Certifying the spin gap of a C₁₂H₁₂ non-Kekulé diradical with one square in the Pariser–Parr–Pople model

The molecule is C₁₂H₁₂, with the SMILES [CH2]C=CC(=CC=C)C1=CC([CH2])=C1. Its 12 carbons, numbered in that order, have one π orbital each, and the 12 bonds are 1–2–…–7, 8–9–10–11, 4–8, 8–12 and 10–12. The Hamiltonian is H = −t Σ hᵢⱼ + U Σ nᵢ↑nᵢ↓ + Σ Vᵢⱼ(nᵢ − 1)(nⱼ − 1), where hᵢⱼ = Σσ (c†ᵢσ cⱼσ + h.c.) hops along a bond. Here t = 2.4 eV and U = 11.26 eV. The geometry is idealized as flat, with bonds of 1.4 Å, regular rings, radial bonds from the rings and 120° angles in the chains; 1–2–3–4, 2–3–4–5, 8–4–5–6, 3–4–8–9 and 4–5–6–7 are trans. The last sum has each pair of atoms once. At r Å apart, Vᵢⱼ is Ohno's form U/√(1 + (Ur/14.4)²) rounded to 0.01 eV, which at the shortest distances gives 7.59 eV at 1.40 Å, 6.11 eV at 1.98 Å and 5.25 eV at 2.425 Å.

For 12 π electrons in this finite lattice model, E(S) is the lowest energy with total spin S. Which spin lies lowest, and by how much?

Bounds are rounded outwards (lower ones down, upper ones up). Gaps and ratios come from the rounded numbers.

The Hückel levels are ±5.623, ±4.353, ±3.394, ±2.400, ±1.130 and 0 (twice) eV, so 12 free electrons leave an open shell, with two in the two orbitals at 0 eV. That level is spanned by |1⟩ − |3⟩ + |5⟩ − |7⟩ and |9⟩ − |12⟩, which share no atom. Atoms 1, 3, 5, 7, 8 and 10 form one sublattice, against six in the other, so Ovchinnikov's rule suggests S = 0. The table has the first four of the seven possible spins.

S | multiplets | free electrons | E(S) ≤ (Lanczos vector)
0 | 226,512 | −33.80 | −23.989
1 | 382,239 | −33.80 | −23.905
2 | 196,625 | −31.54 | −22.332
3 | 44,044 | −26.74 | −18.702

The trial states suggest Δ = E(1) − E(0) ≈ 0.084 eV, but a positive lower bound on Δ needs a lower bound on E(1) above −23.989 eV. We minimize ⟨H⟩ over moments for which ⟨A†B⟩ is a positive semidefinite matrix, and verify the dual solution in interval arithmetic. The sector enters as ⟨A†Z⟩ = 0 for Z = Σnᵢ − 12 and the total Sᶻ − S and S⁺, which annihilate a multiplet's top state. Moments are averaged over particle–hole conjugation. Rung 0 draws A and B from 1, cᵢσ, nᵢ, nᵢ↑nᵢ↓, cᵢ↑cᵢ↓ and the spins Sᵢ, and each later rung adds a family, all together with adjoints, spin-rotated images and i ↔ j.

rung | added | moments | seconds | E(0) ≥ | E(1) ≥ | Δ ≥ | Δ ≤
0 | – | 312 and 552 | 0.4 | −33.799 | −33.799 | −9.810 | 9.894
1 | nᵢ↓cᵢ↑ on the 12 atoms | 408 and 750 | 0.6 | −28.711 | −28.346 | −4.357 | 4.806
2 | c†ᵢσ cⱼσ′ and cᵢσ cⱼσ′ on the 12 bonds | 873 and 1860 | 4.9 | −25.973 | −25.455 | −1.466 | 2.068
3 | Sᶻᵢcⱼ↑ + S⁻ᵢcⱼ↓ on the 12 bonds | 1215 and 2544 | 9.6 | −25.131 | −24.907 | −0.918 | 1.226
4 | nᵢcⱼ↑ on the 12 bonds | 1761 and 3649 | 27 | −24.811 | −24.622 | −0.633 | 0.906

No rung proves Δ > 0: the last leaves 0.717 eV between the bounds on E(1), which is 8.5 times the expected gap. The differences of each rung's two lower bounds, 0.365, 0.518, 0.224 and 0.189 eV from rung 1 on, are only estimates. At rung 2, a rotation-invariant mixture with only ⟨S²⟩ ≥ 2 has 873 moments and gives E(1) ≥ −25.977 eV, a loss of 0.522 eV. Keeping Sᶻ = 1 but dropping the condition on S⁺ gives −25.495 eV, a loss of 0.040 eV.

Some uncertified moments at rung 4, beside the trial states', are:

moment | S = 0, optimum | S = 0, trial | S = 1, optimum | S = 1, trial
⟨Sᶻ₁⟩ | 0.000 | 0.000 | 0.160 | 0.154
⟨Sᶻ₂⟩ | 0.000 | 0.000 | −0.039 | −0.052
⟨Sᶻ₃⟩ | 0.000 | 0.000 | 0.150 | 0.168
⟨Sᶻ₄⟩ | 0.000 | 0.000 | −0.025 | −0.048
⟨Sᶻ₅⟩ | 0.000 | 0.000 | 0.151 | 0.170
⟨Sᶻ₆⟩ | 0.000 | 0.000 | −0.040 | −0.053
⟨Sᶻ₇⟩ | 0.000 | 0.000 | 0.161 | 0.161
⟨Sᶻ₈⟩ | 0.000 | 0.000 | −0.019 | −0.041
⟨h₁₂⟩ | 1.481 | 1.552 | 1.480 | 1.552
⟨h₂₃⟩ | 1.080 | 0.998 | 1.078 | 0.994
⟨h₃₄⟩ | 1.120 | 1.135 | 1.107 | 1.150
⟨h₄₅⟩ | 1.116 | 1.125 | 1.101 | 1.137
⟨h₄₈⟩ | 0.875 | 0.752 | 0.878 | 0.698
⟨h₅₆⟩ | 1.083 | 1.006 | 1.081 | 1.005
⟨h₆₇⟩ | 1.481 | 1.544 | 1.480 | 1.542
⟨h₈₉⟩ | 1.035 | 1.071 | 1.028 | 1.085
electrons per orbital at −2.400 | 1.909 | 1.896 | 1.911 | 1.890
electrons per orbital at −1.130 | 1.817 | 1.784 | 1.757 | 1.799
electrons per orbital at 0.000 | 1.000 | 1.000 | 1.000 | 1.000
electrons per orbital at 1.130 | 0.183 | 0.216 | 0.243 | 0.201

For the plain Hubbard model on the same graph, in units of t, the first rungs give these lower bounds on Δ.

model | E(0) ≤ | E(1) ≤ | difference | rung 1 | rung 2 | rung 3
Hubbard, U = 1t | −11.515 | −11.505 | 0.010 | −0.192 | −0.188 | −0.073
Hubbard, U = 2t | −9.431 | −9.401 | 0.030 | −0.524 | −0.483 | −0.178
Hubbard, U = 4t | −6.542 | −6.494 | 0.048 | −0.941 | −0.851 | −0.305